A Landau-level droplet of eight bosons at L = 4 with Coulomb repulsion: bounds from pair numbers

Eight bosons in the plane are restricted to one Landau level, with orbitals of angular momentum 0, 1, 2, … and total angular momentum L = 4, which leaves 5 states. A pair of relative angular momentum m (even) has the energy V_m = (2m − 1)!!/(2m)!!, which is 1/r in the lowest level, scaled. Bound the least interaction energy E.

After allowing for any numerical error, bounds are rounded outwards (lower ones down, upper ones up).

The energy is Σ V_m n_m, where n_m ≥ 0 is the mean number of pairs with that m, so conditions on the n_m bound it from below. The m of the 28 pairs sum to 8/2 times the part of L that isn't in the centre of mass, so Σ m n_m ≤ 8·4/2 = 16, a mean m ≤ 4/7. The optimum, on the convex hull of V_m, is n₀ = 20 and n₂ = 8, with V₀ = 1 and V₂ = 3/8, so E ≥ 20·1 + 8·(3/8) → 23.000.

The guiding-centre structure factor at wave number √x is a mean square. Averaged over directions, that says S(x) = 4 exp(x/2) + Σ n_m L_m(x) ≥ 0, with Laguerre's L_m. That optimum satisfies this at all 19 points tried, so nothing is gained.

From above, the best single configuration, in the orbitals 0⁶ 2² (exponents are occupations), has n₀, n₂, n₄ ≈ 21.38, 6.25, 0.38 and, from all its unrounded n_m, E ≤ 23.822. Diagonalization gives 20.00, 8.00, 0 and E ≤ 23.001. So the pair bound is already sharp, to within 10⁻⁶ before rounding.

For L = 1 to 6, the best of these methods, rerun at each L, put E in [28.000, 28.001], [25.500, 25.501], [24.250, 24.251], [23.000, 23.001], [21.750, 21.751], [20.500, 20.501]. So it falls strictly on reaching L = 2, 3, 4, 5 and 6, where the lowest state can't be a centre-of-mass excitation.